Ground-state bootstrap of a circuit of six Josephson junctions on three islands

Superconducting islands 1, 2 and 3 and the ground, 0, are joined by the junctions 1–0 (area 2), 1–2, 1–3 (flux phase π), 2–0, 2–3 (area 0.5, two pairs at a time, flux phase π) and 3–0. A junction of the default area, 1, has capacitance C and Josephson energy 6, in units of e²/2C. H = 4nᵀc⁻¹n + V, where c is the capacitance matrix in units of C, nⱼ = −i ∂/∂φⱼ counts Cooper pairs, with no cut-off, and
  V = −12 cos φ₁ − 6 cos φ₂ − 6 cos φ₃ + 6 cos(φ₁ − φ₃) − 6 cos(φ₁ − φ₂) + 3 cos(2φ₂ − 2φ₃).
Bound the ground energy E₀ on both sides.

Bounds are rounded outwards (lower ones down, upper ones up). Gaps and growth factors come from the printed numbers.

Here c = [4, −1, −1; −1, 2.5, −0.5; −1, −0.5, 2.5], so the charging energy is (4n₁² + 4n₁n₂ + 4n₁n₃ + 6n₂² + 4n₂n₃ + 6n₃²)/3. The ground state is invariant under (φ₁, φ₂, φ₃) → (−φ₁, −φ₂, −φ₃). For an angle θ, write i[H, θ] = 2κm with [θ, m] = i, and V′ = i[m, V]. The stationarity of m sin tθ is the recursion 2κt⟨m cos tθ m⟩ = ⟨V′ sin tθ⟩ − ½κt³⟨cos tθ⟩. For instance, at t = 1:
  θ = φ₁: κ = 4/3, m = n₁ + 0.5n₂ + 0.5n₃, V′ = 12 sin φ₁ + 3 sin φ₂ + 3 sin φ₃ − 3 sin(φ₁ − φ₃) + 3 sin(φ₁ − φ₂)
    ⟨m cos θ m⟩ = (36 − 4⟨cos φ₁⟩ + 9⟨cos φ₂⟩ − 9⟨cos φ₃⟩ − 36⟨cos 2φ₁⟩ − 9⟨cos(φ₁ + φ₂)⟩ − 9⟨cos(φ₁ + φ₃)⟩ + 9⟨cos(φ₁ − φ₃)⟩ + 9⟨cos(φ₁ − φ₂)⟩ + 9⟨cos(2φ₁ − φ₃)⟩ − 9⟨cos(2φ₁ − φ₂)⟩)/16
  θ = φ₁ − φ₃: κ = 2, m = (n₁ − 2n₃)/3, V′ = 4 sin φ₁ − 4 sin φ₃ − 6 sin(φ₁ − φ₃) + 2 sin(φ₁ − φ₂) − 4 sin(2φ₂ − 2φ₃)
    ⟨m cos θ m⟩ = −0.75 + 0.5⟨cos φ₁⟩ + 0.5⟨cos φ₃⟩ − 0.25⟨cos(φ₁ − φ₃)⟩ + 0.25⟨cos(φ₂ − φ₃)⟩ − 0.5⟨cos(2φ₁ − φ₃)⟩ − 0.5⟨cos(φ₁ − 2φ₃)⟩ + 0.75⟨cos(2φ₁ − 2φ₃)⟩ − 0.25⟨cos(2φ₁ − φ₂ − φ₃)⟩ − 0.5⟨cos(φ₁ − 2φ₂ + φ₃)⟩ + 0.5⟨cos(φ₁ + 2φ₂ − 3φ₃)⟩

For a real periodic F, H is the local energy ε = (H exp F)/exp F plus a positive form in the operators ∂ⱼ − ∂ⱼF. Take
  F = 1.9 cos φ₁ + 0.8 cos φ₂ + 0.8 cos φ₃ − 0.8 cos(φ₁ − φ₃) + 0.8 cos(φ₁ − φ₂) − 0.2 cos(2φ₂ − 2φ₃)
  ∂₁F = −1.9 sin φ₁ + 0.8 sin(φ₁ − φ₃) − 0.8 sin(φ₁ − φ₂)
  ∂₂F = −0.8 sin φ₂ + 0.8 sin(φ₁ − φ₂) + 0.4 sin(2φ₂ − 2φ₃)
  ∂₃F = −0.8 sin φ₃ − 0.8 sin(φ₁ − φ₃) − 0.4 sin(2φ₂ − 2φ₃)
  ε = (−777 − 1420 cos φ₁ − 812 cos φ₂ − 508 cos φ₃ + 361 cos 2φ₁ + 152 cos(φ₁ + φ₂) + 152 cos(φ₁ + φ₃) + 508 cos(φ₁ − φ₃) − 812 cos(φ₁ − φ₂) + 96 cos 2φ₂ + 64 cos(φ₂ + φ₃) + 96 cos 2φ₃ − 152 cos(2φ₁ − φ₃) + 152 cos(2φ₁ − φ₂) − 128 cos(φ₁ − 2φ₃) + 128 cos(φ₁ − 2φ₂) + 64 cos(2φ₂ − φ₃) + 64 cos(φ₂ − 2φ₃) + 96 cos(2φ₁ − 2φ₃) − 64 cos(2φ₁ − φ₂ − φ₃) + 96 cos(2φ₁ − 2φ₂) + 64 cos(φ₁ + φ₂ − 2φ₃) − 64 cos(φ₁ − 2φ₂ + φ₃) + 130 cos(2φ₂ − 2φ₃) − 64 cos(3φ₂ − 2φ₃) − 64 cos(2φ₂ − 3φ₃) + 64 cos(φ₁ + 2φ₂ − 3φ₃) − 64 cos(φ₁ − 3φ₂ + 2φ₃) + 32 cos(4φ₂ − 4φ₃))/150
A sum of squares proves ε ≥ −20.7, so E₀ ≥ −20.7.

At level L, an operator O combines products of up to L of V's exponentials, and of up to L − 1 with one nⱼ. Every state has ⟨O†O⟩ ≥ 0, and the ground state is stationary and has ⟨O†[H, O]⟩ ≥ 0 too. The least and greatest ⟨H⟩ that they allow bound E₀, by exactly checked semidefinite duals. The gap is from the lower bound to the best trial energy, relative to the zero-point energy, E₀ − min V ≈ 9.08.

L | operators | lower, from ⟨O†O⟩ alone | lower | upper | gap | seconds
1 | 16 | −20.36 | −19.95 | none | 0.091 | 0.1
2 | 108 | −19.184 | −19.133 | −17.21 | 0.0012 | 71

Trial states give E₀ ≤ −17.81 (a product state) and E₀ ≤ −19.122 (all |nⱼ| ≤ 9). With constraints left out at level 2:

restriction | lower | distance from the best trial energy grows by
no product of two exponentials | −19.23 | ×9.8
no new operator uses φ₁ − φ₃ | −19.146 | ×2.2
no new operator uses φ₃ | −19.146 | ×2.2

The constraints bound other means too. The last two columns are uncertified.

mean of | certified at level 2, with ⟨H⟩ ≤ the trial energy | an optimum of ⟨O†O⟩ ≥ 0 at level 1 | product state
cos φ₁ | [0.8399, 0.8444] | 0.81 | 0.86
cos(φ₁ − φ₂) | [0.8345, 0.8368] | 0.83 | 0.77

The harmonic approximation min V + ½Σω, with min V ≈ −28.198 and ω ≈ 4.93, 6.24, 9.32, gives −17.953, which is provably too high.